Searching for the best lower bound from a fixed number of operators: 6 electrons in 5 orbitals of thioformamide with its H4–N–C–S dihedral at 60°

Thioformamide (CH₃NS, SMILES NC=S), turned about its N–C bond so that the dihedral H4–N–C–S is 60° (from 0°). Bond lengths in Å: N–C 1.34; C–S 1.63. We keep 6 electrons in 5 localized RHF/def2-SVP orbitals, and freeze the other 26. Filled in the mean field: 1 = σ(N–C), 2 = π(C–S), 3 = p(S). Empty: 4 = π*(C–S), 5 = σ*(N–C).

Let a_p and b_p remove an up and a down electron from orbital p, and E_pq = a_p†a_q + b_p†b_q. Then H = Σ h_pq E_pq + ½ Σ (pq|rs) (E_pq E_rs − δ_qr E_ps) is defined by these rounded integrals, with h_pq = h_qp and (pq|rs) = (qp|rs) = (rs|pq). Any others are set to zero. That can drop small repulsion integrals, apart from their mean field, which we add to h. With that and the rounding, this H is only a model of the active space. Energies are in millihartree.
h11 = −2912, h22 = −2150, h33 = −2018, h44 = −2004, h55 = −1668, h12 = −5, h13 = −42, h15 = 94, h23 = 2, h24 = −93, h25 = 5, h34 = 4, h35 = 37, h45 = −3
(11|11) = 813, (11|22) = 316, (11|33) = 242, (11|44) = 434, (11|55) = 715, (22|22) = 408, (22|33) = 371, (22|44) = 390, (22|55) = 330, (33|33) = 467, (33|44) = 323, (33|55) = 255, (44|44) = 456, (44|55) = 451, (55|55) = 693
(12|12) = 8, (13|13) = 3, (14|14) = 19, (15|15) = 164, (23|23) = 18, (24|24) = 108, (25|25) = 9, (34|34) = 9, (35|35) = 8, (45|45) = 30
(11|13) = −18, (11|15) = 48, (11|24) = 117, (11|25) = −2, (11|34) = −2, (11|35) = −41, (22|13) = 7, (22|15) = −49, (22|24) = −10, (22|35) = 3, (33|13) = 6, (33|15) = −26, (33|24) = −65, (33|35) = 24, (44|13) = 3, (44|15) = −67, (44|24) = 69, (44|35) = −11, (55|13) = −12, (55|15) = 22, (55|24) = 120, (55|25) = −2, (55|34) = −2, (55|35) = −38
(12|14) = 11, (12|23) = 2, (12|25) = −8, (12|45) = −14, (13|15) = −14, (14|25) = −12, (14|45) = −19, (15|24) = −32, (15|35) = −6, (23|34) = −12, (23|45) = −4, (24|35) = −21, (25|34) = −2, (25|45) = 15

E₀ is the lowest energy of this finite-basis H for 6 electrons with total spin 0. ⟨H⟩ is linear in the moments γ_pq = ⟨E_pq⟩ and Γ(pq|rs) = ⟨E_pq E_rs⟩ − δ_qr γ_ps, the spin-free one- and two-electron reduced density matrices (RDMs). As H is real, we can take the state to be real, with γ_pq = γ_qp and Γ(pq|rs) = Γ(rs|pq) = Γ(qp|sr). Minimizing ⟨H⟩ over all values of the moments that meet a chosen set of necessary conditions is a semidefinite program, and gives a lower bound (the variational 2-RDM method, or bootstrap).

Our operators are the excitations E_pq, the triplet excitations M_pq = √6 b_p†a_q, the singlet pairs S_pq = b_q a_p + b_p a_q, the triplet pairs T_pq = √6 a_q a_p, the hole pairs S† and T†, and c_p = √2 a_p and c†. The square roots only clear fractions. Averaging a state over all directions of its spin leaves γ and Γ unchanged, so we always do so, for trial states too. Then γ and Γ determine the averages of our operators' products. Normal ordering gives
⟨M_pq†M_rs⟩ = 3δ_pr γ_qs − Γ(qp|rs) − 2Γ(qs|rp)
⟨S_pq†S_rs⟩ = Γ(pr|qs) + Γ(ps|qr)

The N-representability conditions that we impose are:
- Sum rules, two for the number of electrons and one for the total spin: Σ γ_pp = 6, Σ_r Γ(pq|rr) = 5γ_pq and Σ_r Γ(pr|rq) = −γ_pq.
- Box bounds: 0 ≤ γ_pp ≤ 2, 0 ≤ Γ(pp|qq) ≤ 4, and any other γ is within ±1 and Γ within ±2.
- ⟨A†A⟩ ≥ 0 for each single operator A above.
- The square O†O has ⟨O†O⟩ ≥ 0 for every real combination O of the operators in a chosen basis, so that their moment matrix ⟨A†B⟩ is positive semidefinite. It has a block for each type of operator, and the constant 1 counts as type E. Complete blocks give the P (S, T), Q (S†, T†) and G (E, M) conditions.

This H is small enough to diagonalize, so we do that first. To make a trial state, we take the main kets of the exact lowest state, and optimize and round their amplitudes. This trial state, which we don't normalize, gives an upper bound. In its kets, pq creates the singlet pair a_p†b_q† + a_q†b_p†, and pp creates a_p†b_p†.
ψ = 500|11 22 33⟩ − 88|11 33 44⟩ − 33|22 33 55⟩ + 16|11 24 33⟩ + 6|11 24 35⟩ − 6|12 33 45⟩ + 6|33 44 55⟩ − 4|22 33 44⟩ − 3|11 35 44⟩ + 3|15 24 33⟩ − 2|13 22 55⟩
Its energy is U ≈ −8846.508, and its correlation energy, counted from its first ket, is 33. The orbitals hold 1.99, 1.94, 2.00, 0.06 and 0.01 electrons. By the gap we mean U minus the lower bound, and by a gain or loss a rise or fall of the lower bound. We also solve with complete blocks beforehand, and use that bound and E₀ to judge our progress and decide when to stop.

We start with the operators that come nearest to annihilating ψ, those whose ⟨A†A⟩ in ψ is under 0.5 times its average over all states with this number and spin:
Block E: all but the constant, E11, E22, E33, E41, E42, E43, E51, E52 and E53
Block M: all but M41, M42, M43, M51, M52 and M53
Block S: all but S11, S12, S13, S22, S23 and S33
Block S†: all but S44†, S45† and S55†
Block T: all but T12, T13 and T23
Block T†: all but T45†
Block c: c4, c5
Block c†: c1†, c2†, c3†
The bound is then −9748.

We may add 8 operators, and want the smallest gap. We first choose them greedily. At each step we look for single operators or small groups that would rule out the current minimizer, and shortlist them, mainly by cheap estimates that use ψ. We try each candidate by solving again, and keep the one that raises the bound most per operator. Those that we show or work through are picked afterwards: the winner, and a sample that favours large gains and violations. Choices are made before rounding, and ties or very near ties are broken arbitrarily. Gains, losses and computed bounds follow from the rounded gaps, so a very small gain or loss shows as zero. Moments, matrix entries, weights and other diagnostics are each rounded from unrounded values, so they can disagree in the last digits, or show as zero when small. Numbers are computed in floating point unless they are called proved. Proved bounds are rounded outwards, and the windows between them come from the printed numbers, as do percentages. By the minimizer we mean the optimal moments, taken near their analytic centre if they aren't unique.

In tables, O combines the new operators, and perhaps some already in the basis, so that its square has a negative average at the minimizer.

Steps 1 to 6, showing only what we keep:
step | gap | add | O | ⟨O†O⟩ | in ψ | gain
1 | 901 | E51 | E15 − E24 + E51 | −6.0 | 1.7 | 453
2 | 448 | E42 | E35 − 0.6 E42 | −1.7 | 0.64 | 276
3 | 171.9 | E41 | E14 + 0.6 E41 | −1.7 | 0.68 | 81.2
4 | 90.7 | S55† | S33† + 0.6 S55† | −3.4 | 1.4 | 41.9
5 | 48.8 | S44† | S33† + 0.6 S44† | −3.5 | 1.4 | 32.6
6 | 16.23 | S45† | S23† − 0.6 S45† | −1.9 | 0.67 | 10.69

The dual solution is a certificate: it writes ⟨H⟩ as the bound plus nonnegative terms, such as weighted squares. A term's slack is its value in ψ, so the slacks add up to the gap and show where the bound, or ψ, falls short. In a tight certificate, an operator's square can therefore have a large weight only if the operator nearly annihilates ψ. A certificate's split into squares isn't unique, so squares that we quote in different places can come from different splits. If a square averages to −v at the minimizer, forcing it up to zero should raise the bound by about kv²/2, where k is its stiffness. A new operator often gains more than that, since it allows other squares too. One extra solve gives the stiffness of every square: 1/k = gᵀ(∇²Φ)⁻¹g, where g is the gradient of that average with respect to the independent moments, and Φ = −μ Σ log det is the interior-point solver's barrier, summed over the blocks and scalar inequalities, at the central path's point with μ = gap/200.

Step 7. The gap is 5.54. We try 24 candidates, and show 10.
The off-diagonal moments that lower the minimizer's energy most, relative to ψ, are Γ(24|33) = 0.14 (0.10 in ψ; coefficient −130 in ⟨H⟩, counting every term with this moment), Γ(15|15) = −0.161 (−0.131 in ψ; coefficient 164 in ⟨H⟩) and Γ(11|35) = 0.06 (0.01 in ψ; coefficient −82 in ⟨H⟩).
add | lowest eigenvector of the enlarged matrix | eigenvalue −v | eigenvector's square in ψ | k | kv²/2 | gain
E22, E53 | 0.9 E24 + 0.3 E55 + 0.2 E42 − 0.2 E35 + … | −0.012 | 0.0064 | 10000 | 0.72 | 0.88
E52 | 0.9 E34 + 0.3 E32 − 0.2 E14 + 0.08 E52 + … | −0.0049 | 0.0084 | 2700 | 0.03 | 0.09
E53 | 0.8 E24 − 0.4 E35 + 0.3 E55 − 0.07 E53 + … | −0.0071 | 0.010 | 10000 | 0.25 | 0.40
M42 | 0.7 M35 + 0.6 M24 − 0.2 M22 − 0.1 M42 + … | −0.021 | 0.0052 | 540 | 0.12 | 0.24
M42, M51 | 0.7 M24 − 0.6 M15 + 0.4 M35 − 0.1 M42 + … | −0.038 | 0.0061 | 430 | 0.31 | 0.82
M43 | 0.9 M45 − 0.5 M25 − 0.2 M23 − 0.03 M43 + … | −0.0051 | 0.025 | 2700 | 0.04 | 0.12
M51 | 0.8 M15 + 0.5 M44 − 0.2 M22 − 0.07 M51 + … | −0.017 | 0.0043 | 2000 | 0.29 | 0.40
S11 | 0.9 S55 + 0.3 S15 + 0.3 S24 + 0.08 S11 + … | −0.016 | 0.0022 | 6400 | 0.82 | 0.98
S11, S22 | 0.8 S55 + 0.5 S44 + 0.1 S15 + 0.1 S22 + … | −0.028 | 0.0018 | 1000 | 0.39 | 1.18
T45† | 0.9 T23† + 0.4 T34† − 0.06 T24† − 0.05 T45† + … | −0.014 | 0.0090 | 1800 | 0.18 | 1.17
We keep T45†, which puts a triplet pair into π*(C–S) and σ*(N–C). To see why T23† and T45† go together, note that T23†|11 24 35⟩ = T45†|11 22 33⟩. These kets have amplitudes 6 and 500 in ψ, so they cancel in T23† − 0.012 T45†. Its square averages to 0.00024 in ψ, against 0.0010 for T23† alone. The new certificate has T45† in the square of T23† + 0.19 T34† + 0.05 T25† − 0.018 T45† + …, with weight 239, and its cross terms with T45† supply −8.7 of the coefficient −42 of Γ(24|35) in ⟨H⟩.

Step 8. The gap is 4.37. We try 18 candidates, and show 9.
Slack in each block or other part of the certificate, leaving out any that rounds to zero: E 1.01, M 1.45, S 0.12, S† 1.37, T† 0.42.
Terms with most slack, taking at most one from each block: the square of M45 − 0.51 M25 + 0.08 M14 + 0.07 M32 + … with weight 36 has 1.0; the square of S12† + 0.4 S23† + 0.29 S14† − 0.08 S45† + … with weight 141 has 0.7.
(a) The minimizer has Γ(25|25) = −0.029 (0.000 in ψ; coefficient 9 in ⟨H⟩), Γ(45|45) = −0.0037 (0.001 in ψ; coefficient 30 in ⟨H⟩), Γ(22|22) = 1.93, Γ(24|24) = −0.341, Γ(44|44) = 0.0613 and Γ(55|55) = 0.009. For O = S44 + 0.7 S55 + 0.2 S22,
⟨O†O⟩ = 2Γ(44|44) + 0.98Γ(55|55) + 0.08Γ(22|22) + 2.8Γ(45|45) + 0.8Γ(24|24) + 0.56Γ(25|25) = 0.1226 + 0.0088 + 0.1544 − 0.0104 − 0.2728 − 0.0162 = −0.0136, against 0.014 in ψ.
Adding S22 would give the enlarged matrix the lowest eigenvalue −0.011, whose eigenvector's square has stiffness 1100, which suggests a gain of 0.07. It gains 0.09.
(b) The minimizer has Γ(15|15) = −0.155 (−0.131 in ψ; coefficient 164 in ⟨H⟩) and Γ(14|45) = 0.006 (0.000 in ψ; coefficient −38 in ⟨H⟩). For A = M15, B = M44 and C = M51,
⟨A†A⟩ = 3γ55 − 2Γ(11|55) − Γ(15|51) = 0.037
⟨A†B⟩ = −2Γ(14|45) − Γ(15|44) = −0.014, ⟨B†B⟩ = 3γ44 − 3Γ(44|44) = 0.017
⟨A†C⟩ = −3Γ(15|15) = 0.466, ⟨B†C⟩ = −2Γ(14|45) − Γ(15|44) = −0.01, ⟨C†C⟩ = 3γ11 − 2Γ(11|55) − Γ(15|51) = 5.95
So O = A + 0.5B − 0.08C has ⟨O†O⟩ = −0.0084, against 0.0028 in ψ.
Adding M51 would give eigenvalue −0.0090 and stiffness 3100, so we expect 0.13. It gains 0.22.
Gains from other candidates: the constant → 0.26; E11 → 0.24; E22 → 0.27; E43 → 0.02; E52 → 0.03; M41 → 0.03; S11 → 0.63.
We keep S11, which takes a singlet pair from σ(N–C). Note that S55|22 33 55⟩ = S11|11 22 33⟩. These kets have amplitudes −33 and 500 in ψ, so they cancel in S55 + 0.066 S11. Its square averages to 0.00017 in ψ, against 0.017 for S55 alone. The new certificate has S11 in the square of S55 + 0.42 S15 − 0.09 S35 + 0.08 S11 + …, with weight 88, and its cross terms with S11 supply 27 of the coefficient 164 of Γ(15|15) in ⟨H⟩.

With 8 operators added, the bound is −8850.25 and the gap is 3.74.

Later choices can make earlier ones redundant, so we next try swaps. We take out each of the added operators in turn, try up to 20 likely others in its place, and list the best of them. For up to seven rounds we make the best swap, unless it gains very little. After the first round, a table may show only the best swap and a random sample of the others.

Swap 1. The gap is 3.74.
take out | gap without it | put in | gap then
E41 | 3.77 | M42 | 3.29
E42 | 14.01 | M41 | 13.64
E51 | 6.63 | M42 | 6.06
S11 | 4.37 | E22 | 4.10
S44† | 37.0 | M43 | 19.43
S45† | 7.30 | M42 | 3.92
S55† | 41.7 | S22 | 23.43
T45† | 4.56 | M42 | 3.92
Without E41, the minimizer has Γ(14|25) = 0.09 (0.01 in ψ; coefficient −24 in ⟨H⟩). For A = M24, B = M15 and C = M42,
⟨A†A⟩ = 3γ44 − 2Γ(22|44) − Γ(24|42) = 0.183
⟨A†B⟩ = −2Γ(12|45) − Γ(15|42) = −0.011, ⟨B†B⟩ = 3γ55 − 2Γ(11|55) − Γ(15|51) = 0.037
⟨A†C⟩ = −3Γ(24|24) = 1.018, ⟨B†C⟩ = −2Γ(14|25) − Γ(15|24) = −0.24, ⟨C†C⟩ = 3γ22 − 2Γ(22|44) − Γ(24|42) = 5.80
So O = A − 0.7B − 0.2C has ⟨O†O⟩ = −0.026, against 0.022 in ψ.
We swap E41 for M42.

Swap 2. The gap is 3.29.
take out | gap without it | put in | gap then
M42 | 3.77 | S12 | 3.51
S11 | 4.37 | M51 | 3.78
S44† | 26.96 | M43 | 9.48
S45† | 4.57 | M51 | 3.16
S55† | 41.6 | S22 | 23.49
T45† | 3.94 | M51 | 3.34
Without S45†, the minimizer has Γ(14|25) = 0.13 (0.01 in ψ; coefficient −24 in ⟨H⟩). For A = M15, B = M24, C = M42 and D = M51,
⟨A†A⟩ = 3γ55 − 2Γ(11|55) − Γ(15|51) = 0.037
⟨A†B⟩ = −2Γ(12|45) − Γ(15|42) = −0.042, ⟨B†B⟩ = 3γ44 − 2Γ(22|44) − Γ(24|42) = 0.185
⟨A†C⟩ = −2Γ(14|25) − Γ(15|24) = −0.30, ⟨B†C⟩ = −3Γ(24|24) = 1.01, ⟨C†C⟩ = 3γ22 − 2Γ(22|44) − Γ(24|42) = 5.79
⟨A†D⟩ = −3Γ(15|15) = 0.46, ⟨B†D⟩ = −2Γ(14|25) − Γ(15|24) = −0.30, ⟨C†D⟩ = −2Γ(12|45) − Γ(15|42) = −0.04, ⟨D†D⟩ = 3γ11 − 2Γ(11|55) − Γ(15|51) = 5.95
So O = A − 0.9B + 0.2C − 0.1D has ⟨O†O⟩ = −0.074, against 0.0092 in ψ.
We swap S45† for M51.

Swap 3. The gap is 3.16.
Slack by part: E 1.32, M 0.37, S 0.13, S† 0.86, T† 0.48.
take out | gap without it | put in | gap then
E42 | 16.42 | S45† | 13.62
E51 | 6.15 | S45† | 5.61
M42 | 11.24 | S45† | 3.69
M51 | 4.57 | S45† | 3.29
S11 | 4.63 | S45† | 3.78
S44† | 26.50 | M43 | 8.91
S55† | 39.4 | S22 | 21.06
T45† | 3.80 | S45† | 3.34
These swaps would gain very little, if anything, so we stop.

A greedy search favours the blocks that it has already opened. So for each block that lacks more than 5 operators at the start, we also try filling it first, and using the others only once it stops gaining. In both stages we undo any last steps that gain little per operator. These are the operators picked, with the gap after each:
Block E first: E51 → 448; E42 → 171.9; E41 → 90.7; E52 → 64.4; E43 → 47.1; E53 → 30.8; E22 → 29.66; E11 → 28.05.
Block M first: M51 → 491; M42 → 278.0; M52 → 106.6; M41 → 64.4; M43 → 43.8; M53 → 27.68; E42 → 13.85; S55† → 8.98.
Block S first: S11 → 552; S22 → 339; S12 → 245.4; S33 → 209.8; S13 → 185.7; S23 → 169.7; E42 → 16.70; S55† → 10.10.
We also try a beam search, with a tighter shortlist. It extends each basis by only its most promising candidates, and keeps the best four such bases of each size, counting those with equal gaps as one. It picks these, with the gap after each: E42 → 505; S55† → 135.8; S44† → 67.1; S45† → 8.52; E51 → 5.63; T45† → 4.45; S11 → 3.77; M42 → 3.29.

We can also work downwards, by completing blocks and then repeatedly dropping the new operators that the certificate needs least, until few enough are left:
blocks completed | new operators | gap with them all | left after pruning | gap
all | 34 | 1.357 | 1, E11, E42, E51, S44†, S45†, S55†, T45† | 3.40
We also try completing block E, but even that doesn't beat the greedy choice, so we don't prune it.

The best choice that we kept is E42, E51, M42, M51, S11, S44†, S55† and T45†, with a gap of 3.16 against the greedy 3.74. It has 6 operators in common with the greedy choice.

Completing every block, which gives all of P, Q and G, would leave a gap of 1.357. Adding the T1 and T2 conditions as well, ⟨O†O + OO†⟩ ≥ 0 for every cubic O, would leave 0.167.

The sum-of-squares certificate for the conditions that we chose, rounded to rational numbers and verified in exact arithmetic, proves E₀ ≥ −8849.67. These are some of its main squares:
weight | operator | slack
341 | E15 + 0.17 E35 − 0.15 E24 + 0.07 E51 + … | 0.12
118 | S11† − 0.43 S13† + 0.17 S22† + 0.13 S33† + … | 0.15
82 | E35 − 0.51 E24 − 0.13 E42 − 0.1 E55 + … | 0.22
82 | M15 + 0.22 M11 − 0.2 M24 − 0.18 M31 + … | 0.14
49 | S22† + 0.21 S13† − 0.19 S35† + 0.18 S44† + … | 0.13
42 | M24 − 0.44 M35 − 0.36 M55 − 0.36 M11 + … | 0.08
Note that E15|22 33 55⟩ = E51|11 22 33⟩. These kets have amplitudes −33 and 500 in ψ, so they cancel in E15 + 0.066 E51. Its square averages to 0.0012 in ψ, against 0.010 for E15 alone.
Since S11† puts an electron into the nearly full σ(N–C), it nearly annihilates ψ, and its square averages to only 0.018 there.
Note that E24|11 33 44⟩ = E42|11 22 33⟩. These kets have amplitudes −88 and 500 in ψ, so they cancel in E24 + 0.18 E42. Its square averages to 0.0065 in ψ, against 0.066 for E24 alone.

With the trial state, we have proved −8849.67 ≤ E₀ ≤ −8846.50, a window of 3.17, or 10% of ψ's correlation energy. Our earlier diagonalization gave E₀ ≈ −8846.67, so the lower bound is off by 3.00 and the upper by 0.17.